Ground state of 25 particles with the Coulomb repulsion 1/r on a ring torus

25 identical classical particles lie on the torus (ρ − 3)² + z² = 1 (ρ is the distance from the z axis). Each of the 300 pairs adds v = 1/r, with r the straight-line distance. Enclose the lowest energy E₀ over all configurations.

Bounds are rounded outwards (lower ones down, upper ones up). Gaps come from the printed bounds.

The tangent in r² at r = 5.77 gives v ≥ 0.25996 − 0.0026029r² (rounded outwards). All points lie in a ball of squared radius 16, so Σ_pairs r² ≤ 10000, and E₀ ≥ 51.9. A regular 25-gon at ρ = 4 has the distances 1.003, 1.99, 2.945, 3.854, 4.702, 5.476, 6.164, 6.755, 7.239, 7.608, 7.858, 7.984. Unrounded, they give v = 0.9973, 0.5026, 0.3396, 0.2595, 0.2127, 0.1826, 0.1622, 0.1480, 0.1381, 0.1314, 0.1273, 0.1252, so E₀ ≤ 83.17.

The best of 600 numerical descents (point group Cs), with its particles grouped by place on the meridian, and with distances and energies from the unrounded positions:
particles | ρ | z | azimuths φ (°) | nearest r | Σv within
11 | 3.35 to 3.77 | 0.63 to 0.94 | 18 65 112 144 173 201 230 259 288 317 345 | 1.66 to 1.75 | 13.687
2 | 3.98 | 0.2 | 43 86 | 1.626 | 0.339
12 | 3.43 to 3.87 | −0.9 to −0.49 | 0 26 65 103 129 157 187 216 245 274 302 333 | 1.63 to 1.76 | 16.390
Pairs between rows add 5.411 (1 with 2), 34.115 (1 with 3), 6.077 (2 with 3). The total, verified and rounded up, gives E₀ ≤ 76.019.

Let K(x, x′) = Σ_m K_m(s, s′) cos m(φ − φ′), s being the place on the meridian. If each K_m is a positive semidefinite form in a few functions of s, then Σ_ij K, with i = j included, is a sum of squares. Subtracting it and sharing the one-body terms among the pairs gives E₀ ≥ 300 min [v − 2K(x, x′) + W(x) + W(x′)] with W = −K(x, x)/24. With functions adapted to the trial configuration above, a semidefinite program picks K at sampled positions, and the minimum is then bounded rigorously on small cells that cover all positions. Its dual, the relaxed optimum, is a pair distribution that no configuration need have. The table gives its (uncertified) particle count and mean z in zones cut midway between the rows above. Gaps are relative to 25a|v′(a)| = 14.8, with a = 1.69 the median nearest distance.
functions for m = 0, 1, … | relaxed optimum | lower bound | gap | seconds
4 2 1 1 1 | 3.14 at 0.8, 18.13 at 0.02, 3.73 at −0.72 | 69.22 | 46% | 5.7
4 3 3 2 2 1 1 | 5.66 at 0.79, 9.19 at 0.16, 10.15 at −0.59 | 73.65 | 16% | 7.6
6 5 5 4 3 3 2 2 1 1 | 12.12 at 0.72, 0.57 at 0.07, 12.31 at −0.72 | 75.664 | 2.4% | 8.2
8 7 7 7 7 5 5 4 3 3 2 2 1 | 12.4 at 0.73, 0.16 at 0.08, 12.44 at −0.73 | 75.973 | 0.31% | 20
11 9 9 9 9 9 9 7 7 5 5 4 4 3 3 2 1 1 | 12.49 at 0.73, 0.01 at 0.16, 12.5 at −0.73 | 75.982 | 0.25% | 43

Of the best kernel's gap of 0.037 (with shares from unrounded values), 14% is the trial's Σ_ij K, led by m = 4 (4%). Passing from sampled positions to whole cells loses 38%, and the rest is pairs above the minimum.

In all, 75.982 ≤ E₀ ≤ 76.019, a gap of 0.25% against the tangent's 163%.